Density-matrix bounds for the glyoxal radical anion (OCHCHO⁻) as its C–O bonds stretch, (7e, 7o)

The model geometry is planar C2h, with these bond lengths in Å: C1–O1, C2–O2 1.26; C1–C2 1.43; C1–H1, C2–H2 1.12. Angles: O1–C1–C2 127°, H1–C1–C2 112°. Dihedral: O1–C1–C2–O2 180°. From there C1–O1 and C2–O2 are set to r = 1.26, 1.5, 1.8, 2.1, 2.5 and 3.1 Å, the pieces moving rigidly. At each point H is the Coulomb Hamiltonian of 7 electrons in the 7 natural orbitals of a ²Au CASSCF/def2-SVP solution, with 12 inner orbitals (6 ag, 1 au, 5 bu) kept full. The orbitals are instead those of ²Bu at 2.5 and 3.1 Å. This finite model is defined by its integrals in double precision, and its lower bounds say nothing about the continuum.

Orbitals at 1.26 Å (C2h labels; main atomic weights):
1 (bu): σ(C–O); O 2p 60%, C 2p 26%
2 (ag): σ(C–O); O 2p 63%, C 2p 28%
3 (bg): π(C–O); O 2p 78%, C 2p 22%
4 (au): π*(C–O); O 2p 61%, C 2p 36%
5 (bg): π*(C–O, C–C); C 2p 67%, O 2p 20%, non-valence 13%
6 (bu): σ*(C–O); C 2p 29%, O 2p 26%, C 2s 24%
7 (ag): σ*(C–O); C 2p 34%, O 2p 22%, C 2s 22%, non-valence 10%

E(r) is H's lowest doublet eigenvalue, in millihartree (mEh) from −226.396 hartree. The correlation energy will mean its depth below Φ, the high-spin determinant of these orbitals with most weight in that state. How do the lower bounds hold up along this path, and what do they prove about its shape?

Energy bounds are rounded outwards (lower ones down, upper ones up). The gaps and percentages that follow come from the printed numbers.

⟨H⟩ is linear in the one- and two-electron density matrices (the moments), so its minimum under conditions that every state obeys is a lower bound, here certified in interval arithmetic. The minimizing moments are called the optimum. With annihilators a, occupations n = a†a and their total N, ⟨B†B⟩ ≥ 0 for any linear combination B of monomials aa (D), a†a† (Q) or a†a (G). For aaa (T1) or a†aa (T2), the three-electron terms cancel in ⟨B†B + BB†⟩ ≥ 0. With S_z = S = 1/2, the sum rules are ⟨X(N↑ − 4)⟩ = ⟨X(N↓ − 3)⟩ = ⟨XS₊⟩ = 0 for X = 1 or a†a.

Full CI gives the trial state Ψ, which is numerically exact, so the gaps below are the lower bounds' own slack.
r | state | natural occupations | weight of Φ | correlation energy | E ≤
1.26 Å | ²Au | 1.98 1.98 1.96 1.00 0.04 0.02 0.02 | 0.95 | 84.6 | −84.400
1.5 Å | ²Au | 1.96 1.95 1.91 1.01 0.08 0.05 0.04 | 0.89 | 138 | −5.819
1.8 Å | ²Au | 1.91 1.88 1.85 1.04 0.13 0.10 0.08 | 0.80 | 203 | 145.39
2.1 Å | ²Au | 1.86 1.81 1.73 1.09 0.27 0.15 0.09 | 0.70 | 260 | 256.9
2.5 Å | ²Bu | 1.97 1.58 1.02 1.01 0.99 0.42 0.01 | 0.29 | 530 | 297.88
3.1 Å | ²Bu | 1.99 1.27 1.01 1.00 1.00 0.73 0.01 | 0.16 | 639 | 309.23
At 2.5 Å and 3.1 Å, Φ is a poor reference. It may lie well above the Hartree–Fock determinant, which would make the relative gaps there look smaller.

Lower bounds, with each gap as a share of the correlation energy:
r | DQ | DQG | DQG+T1 | DQG+T1+T2
1.26 Å | −258.6 (206%) | −89.10 (5.6%) | −85.543 (1.4%) | −84.589 (0.22%)
1.5 Å | −882 (635%) | −15.78 (7.2%) | −9.52 (2.7%) | −6.649 (0.60%)
1.8 Å | −1206 (666%) | 120.4 (12%) | 133.49 (5.9%) | 141.27 (2.0%)
2.1 Å | −1244 (577%) | 203.2 (21%) | 223.9 (13%) | 235.6 (8.2%)
2.5 Å | −1207 (284%) | 250.9 (8.9%) | 272.8 (4.7%) | 282.12 (3.0%)
3.1 Å | −1209 (238%) | 272.7 (5.7%) | 301.20 (1.3%) | 304.59 (0.73%)
mean seconds | 0.09 | 0.1 | 0.3 | 2.0

Next is the DQG optimum, uncertified. An eigenvalue is the least value of a condition's mean square over B with coefficients of norm 1 (– if above −10⁻⁵). At 2.1 Å, 2.5 Å and 3.1 Å another doublet is so close that the optimum may resemble a mixture of states.
r | DQG gap | largest difference from Ψ's occupations | T1 eigenvalue | T2 eigenvalue | gap closed by T1
1.26 Å | 4.70 | 0.0038 | −0.0029 | −0.0045 | 76%
1.5 Å | 9.961 | 0.010 | −0.0086 | −0.013 | 63%
1.8 Å | 24.99 | 0.063 | −0.034 | −0.034 | 52%
2.1 Å | 53.7 | 0.25 | −0.060 | −0.067 | 39%
2.5 Å | 46.98 | 0.13 | −0.088 | −0.096 | 47%
3.1 Å | 36.53 | 0.13 | −0.088 | −0.12 | 78%

At 1.26 Å, Ψ has the leading weights |2221000⟩ 0.949, |2211100⟩ 0.023, |1121011⟩ 0.0052 (digits are occupations of that point's natural orbitals, in order). The DQG optimum violates T2, for example on orbitals 3 [π(C–O)], 4 [π*(C–O)] and 5 [π*(C–O, C–C)]. Take B₁ = a†₄↓a₄↑a₃↑ and B₂ = a†₃↓a₅↑a₃↑ (braces are anticommutators).
rounded mean of | Ψ | DQG
{B₁†, B₁} = n₃↑n₄↑(1−n₄↓) + (1−n₃↑)(1−n₄↑)n₄↓ = n₄↓ + n₃↑n₄↑ − n₃↑n₄↓ − n₄↑n₄↓ | 0.9670 | 0.9658
{B₂†, B₂} = n₃↑(1−n₃↓)n₅↑ + (1−n₃↑)n₃↓(1−n₅↑) | 0.0159 | 0.0151
{B₁†, B₂} = −[n₃↑ + (1−n₃↑)]a†₃↓a†₄↑a₅↑a₄↓ = −a†₃↓a†₄↑a₅↑a₄↓ | −0.1215 | −0.1242
In the last column the cross term's size exceeds the Cauchy–Schwarz limit √(0.9658×0.0151) = 0.1208. For B = B₁ + 7B₂, ⟨B†B + BB†⟩ = 0.9658 + 49×0.0151 − 14×0.1242 = −0.0331, against 0.0451 in Ψ. Alone, this 2×2 block gives E ≥ −89.06, closing 0.9% of the gap.

That optimum also violates T1, for example on orbitals 3 [π(C–O)], 4 [π*(C–O)] and 5 [π*(C–O, C–C)]. Take B₁ = a₄↑a₃↓a₃↑ and B₂ = a₅↑a₄↓a₃↑.
rounded mean of | Ψ | DQG
{B₁†, B₁} = n₃↑n₃↓n₄↑ + (1−n₃↑)(1−n₃↓)(1−n₄↑) = 1 − n₃↑ − n₃↓ − n₄↑ + n₃↑n₃↓ + n₃↑n₄↑ + n₃↓n₄↑ | 0.9600 | 0.9587
{B₂†, B₂} = n₃↑n₄↓n₅↑ + (1−n₃↑)(1−n₄↓)(1−n₅↑) | 0.0156 | 0.0151
{B₁†, B₂} = [n₃↑ + (1−n₃↑)]a†₃↓a†₄↑a₅↑a₄↓ = a†₃↓a†₄↑a₅↑a₄↓ | 0.1215 | 0.1242
In the last column the cross term's size exceeds the Cauchy–Schwarz limit √(0.9587×0.0151) = 0.1203. For B = B₁ − 7B₂, ⟨B†B + BB†⟩ = 0.9587 + 49×0.0151 − 14×0.1242 = −0.0402, against 0.0234 in Ψ. Alone, this 2×2 block gives E ≥ −89.08, closing 0.4% of the gap.

At 2.1 Å, where the DQG gap is largest in mEh, Ψ has the leading weights |2221000⟩ 0.700, |2112100⟩ 0.072, |1211110⟩ 0.049. The DQG optimum violates T1, for example on orbitals 2 [π(C–O)], 4 [nonbonding π] and 7 [π*(C1–C2)]. For B = a₇↑a₄↑a₂↑, {B†, B} = n₂↑n₄↑n₇↑ + (1−n₂↑)(1−n₄↑)(1−n₇↑) = 1 − n₂↑ − n₄↑ − n₇↑ + n₂↑n₄↑ + n₂↑n₇↑ + n₄↑n₇↑ has the mean 0.002 in Ψ, but −0.024 in that optimum. Alone, this inequality gives E ≥ 203.9, closing 1.3% of the gap.

That optimum also violates T2, for example on orbitals 1 [σ(C–O)], 4 [nonbonding π] and 6 [σ*(C–O)]. For B = a†₄↓a₆↑a₁↓, {B†, B} = n₁↓(1−n₄↓)n₆↑ + (1−n₁↓)n₄↓(1−n₆↑) = n₄↓ − n₁↓n₄↓ + n₁↓n₆↑ − n₄↓n₆↑ has the mean 0.037 in Ψ, but −0.026 in that optimum. Alone, this inequality gives E ≥ 203.4, closing 0.4% of the gap.

At 3.1 Å, Ψ has the leading weights |2212000⟩ 0.161, |2210200⟩ 0.161, |2121100⟩ 0.141. The DQG optimum violates T1, for example on orbitals 2 [σ(C–O)], 4, 5 [nonbonding π] and 6 [σ*(C–O)]. Take B₁ = a₆↓a₅↓a₄↓ and B₂ = a₅↓a₄↓a₂↓.
rounded mean of | Ψ | DQG
{B₁†, B₁} = n₄↓n₅↓n₆↓ + (1−n₄↓)(1−n₅↓)(1−n₆↓) = 1 − n₄↓ − n₅↓ − n₆↓ + n₄↓n₅↓ + n₄↓n₆↓ + n₅↓n₆↓ | 0.095 | 0.182
{B₂†, B₂} = n₂↓n₄↓n₅↓ + (1−n₂↓)(1−n₄↓)(1−n₅↓) | 0.053 | 0.014
{B₁†, B₂} = [n₄↓n₅↓ − (1−n₄↓)(1−n₅↓)]a†₆↓a₂↓ = −(1 − n₄↓ − n₅↓)a†₆↓a₂↓ | −0.071 | 0.094
For B = B₁ − 2B₂, the last column gives ⟨B†B + BB†⟩ = 0.182 + 4×0.014 − 4×0.094 = −0.138, against 0.591 in Ψ. Alone, this 2×2 block gains next to nothing.

One point's lower bound and another's upper bound enclose E(3.1 Å) − E(1.26 Å), which the trial energies put at 393.63.
conditions | at least | at most | width over that
DQG | 272.7 − (−84.400) = 357.1 | 309.23 − (−89.10) = 398.33 | 10%
DQG+T1 | 301.20 − (−84.400) = 385.6 | 309.23 − (−85.543) = 394.773 | 2.3%
DQG+T1+T2 | 304.59 − (−84.400) = 388.99 | 309.23 − (−84.589) = 393.819 | 1.2%
DQG proves that 1.26 Å is the lowest of these points in this orbital space, whereas DQ cannot rule out 1.5 Å, 1.8 Å, 2.1 Å, 2.5 Å or 3.1 Å.